Ground-state bootstrap of a chain of double wells

On the whole of ℝ⁴, with ħ = 1, H = p_x² + 0.5p_y² + 0.5p_z² + 0.5p_w² + V and
  V = −0.5(x² + y² + z² + w²) + (x⁴ + y⁴ + z⁴ + w⁴) + 0.5[(x − y)² + (y − z)² + (z − w)²].
Bound the ground energy E₀ on both sides.

Bounds, including derived ones, are rounded outwards (lower ones down, upper ones up). Widths, growth factors and percentages come from the printed numbers.

Expanded, V = x⁴ + y⁴ + z⁴ + w⁴ − xy + 0.5y² − yz + 0.5z² − zw. The ground state is invariant under (x, y, z, w) → (−x, −y, −z, −w). The partial derivatives of V are
  V_x = 4x³ − y
  V_y = 4y³ − x + y − z
  V_z = 4z³ − y + z − w
  V_w = 4w³ − z
Stationarity, ⟨[H, O]⟩ = 0, gives
  O = xp_x: ⟨p_x²⟩ = 2⟨x⁴⟩ − 0.5⟨xy⟩
  O = yp_y: ⟨p_y²⟩ = 4⟨y⁴⟩ − ⟨xy⟩ + ⟨y²⟩ − ⟨yz⟩
  O = zp_z: ⟨p_z²⟩ = 4⟨z⁴⟩ − ⟨yz⟩ + ⟨z²⟩ − ⟨zw⟩
  O = wp_w: ⟨p_w²⟩ = 4⟨w⁴⟩ − ⟨zw⟩
  O = 0.5xp_y − yp_x: −4⟨x³y⟩ + 2⟨xy³⟩ − 0.5⟨x²⟩ + 0.5⟨xy⟩ − 0.5⟨xz⟩ + ⟨y²⟩ = 0
  O = 0.5xp_z − zp_x: −4⟨x³z⟩ + 2⟨xz³⟩ − 0.5⟨xy⟩ + 0.5⟨xz⟩ − 0.5⟨xw⟩ + ⟨yz⟩ = 0
So E₀ = ⟨ε⟩, with ε = 3x⁴ + 3y⁴ + 3z⁴ + 3w⁴ − 2xy + y² − 2yz + z² − 2zw.

Every state has ⟨O†O⟩ ≥ 0, and the ground state also has ⟨O†[H, O]⟩ ≥ 0, as O cannot lower its energy. For O = ∂_x + W, with a polynomial W, these are ⟨P⟩ ≥ 0 and ⟨N⟩ ≥ 0, where
  P = 0.5xV_x + W² − W_x, N = ½V_xx − 2WV_x + W_x² + 0.5W_y² + 0.5W_z² + 0.5W_w², and likewise in the other variables, with their own ⟨p²⟩ from above as the first term of P.

From below:
  O = ∂_x + x − 0.3y: P₁ = 2x⁴ + x² − 1.1xy + 0.09y² − 1
  O = ∂_y − 0.3x + 1.5y − 0.3z: P₂ = 4y⁴ + 0.09x² − 1.9xy + 0.18xz + 3.25y² − 1.9yz + 0.09z² − 1.5
  O = ∂_z − 0.3y + 1.5z − 0.4w: P₃ = 4z⁴ + 0.09y² − 1.9yz + 0.24yw + 3.25z² − 2.2zw + 0.16w² − 1.5
  O = ∂_w − 0.4z + 1.3w: P₄ = 4w⁴ + 0.16z² − 2.04zw + 1.69w² − 1.3
  ε − P₁ − 0.5P₂ − 0.5P₃ − 0.5P₄ = x⁴ + y⁴ + z⁴ + w⁴ − 1.045x² + 0.05xy − 0.09xz − 0.76y² − 0.1yz − 0.12yw − 0.75z² + 0.12zw − 0.925w² + 3.15
This is 2.2 plus a sum of squares, whose exact Gram matrix has size 10.
Hence E₀ ≥ 2.2.

From above:
  O = ∂_x + 2.1x: N₅ = −16.8x⁴ + 6x² + 4.2xy + 4.41
  O = ∂_y + 2.8y: N₆ = −22.4y⁴ + 5.6xy + 0.4y² + 5.6yz + 4.42
  O = ∂_z + 2.8z: N₇ = −22.4z⁴ + 5.6yz + 0.4z² + 5.6zw + 4.42
  O = ∂_w + 2.7w: N₈ = −21.6w⁴ + 5.4zw + 6w² + 3.645
  −ε − 0.24N₅ − 0.18N₆ − 0.18N₇ − 0.18N₈ = 1.032x⁴ + 1.032y⁴ + 1.032z⁴ + 0.888w⁴ − 1.44x² − 0.016xy − 1.072y² − 0.016yz − 1.072z² + 0.02zw − 1.08w² − 3.3057
This equals −4.77 + vᵀGv, where the positive pivots of G's Gaussian elimination show that it is a sum of squares:
  v = (w², zw, z², yz, y², xy, x², 1), G = [0.888, 0, −0.01, 0, 0, 0, 0, −0.54; 0, 0.02, 0, 0, 0, 0, 0, 0.01; −0.01, 0, 1.032, 0, −0.01, 0, 0, −0.536; 0, 0, 0, 0.02, 0, 0, 0, −0.008; 0, 0, −0.01, 0, 1.032, 0, −0.01, −0.536; 0, 0, 0, 0, 0, 0.02, 0, −0.008; 0, 0, 0, 0, −0.01, 0, 1.032, −0.72; −0.54, 0.01, −0.536, −0.008, −0.536, −0.008, −0.72, 1.4643], pivots ≈ 0.89, 0.020, 1.0, 0.020, 1.0, 0.020, 1.0, 0.046
Hence E₀ ≤ 4.77.

Give weight 1 to x, y, z and w and weight 2 to each momentum. Both conditions, for all O up to a total weight, and stationarity, for products of two such O, form a semidefinite program in the moments. Its least and greatest ⟨H⟩ bound E₀, and its duals are checked exactly. The width between the bounds is relative to the zero-point energy, E₀ − min V ≈ 3.53.

constraints | free moments | lower | upper | width | seconds
⟨V⟩ with position moments only | 45 | −0.2501 | none | — | 0.03
weight 2, without ⟨O†[H, O]⟩ ≥ 0 | 39 | 2.38 | none | — | 0.05
weight 2 (19 operators) | 39 | 2.38 | 4.67 | 0.65 | 0.07
weight 3 (55 operators) | 143 | 3.2678 | 3.38 | 0.032 | 2

Trial states give E₀ ≤ 3.336 (Hartree product) and E₀ ≤ 3.2766 (15 oscillator states a variable).

With constraints left out at weight 3, each bound's distance from the opposite end of the best interval, [3.2678, 3.2766], grows by the factor in brackets:

restriction | lower | upper
momenta appear in no product | 3.255 (×2.5) | 4.50 (×11)
no O above weight 2 mixes three variables | 3.2677 (×1.0) | 3.38 (×1.0)
no O of weight 3 acts on x | 2.94 (×38) | 3.84 (×5.1)
no O of weight 3 acts on z | 3.09 (×21) | 3.64 (×3.3)
no O of weight 3 acts on w | 3.06 (×25) | 3.68 (×3.7)

The same constraints bound other means. The further columns are uncertified.

mean of | certified at weight 3 | a loose optimum at weight 2, without ⟨O†[H, O]⟩ ≥ 0 | Hartree product state
x² | [0.351, 0.376] | 0.53 | 0.36
y² | [0.259, 0.276] | 0.38 | 0.26
z² | [0.259, 0.276] | 0.38 | 0.26
w² | [0.280, 0.303] | 0.43 | 0.29
xy | [0.032, 0.053] | 0.11 | 0 within 10⁻⁴
zw | [0.033, 0.053] | 0.12 | 0 within 10⁻⁴
yw | [−0.001, 0.021] | 0.044 | 0 within 10⁻⁴
x⁴ | [0.362, 0.380] | 0.28 | 0.35
p_x² | [0.706, 0.735] | 0.50 | 0.71

O = 0.14x + 0.69y + 0.96z + w − 0.01x³ has zero mean, ⟨O[H, O]⟩ ≤ 1.2159 and ⟨O²⟩ ≥ 0.783, so E₁ − E₀ ≤ 1.553 (diagonalization gives 1.444). The variance of y is at least 0.259, so the dipole sum rule makes its polarizability at least 4 × 0.259² ≥ 0.268. A Gaussian with variances 0.35, 0.25, 0.25 and 0.28 gives E₀ ≤ 3.389, above the best upper bound by 3.2% of the zero-point energy.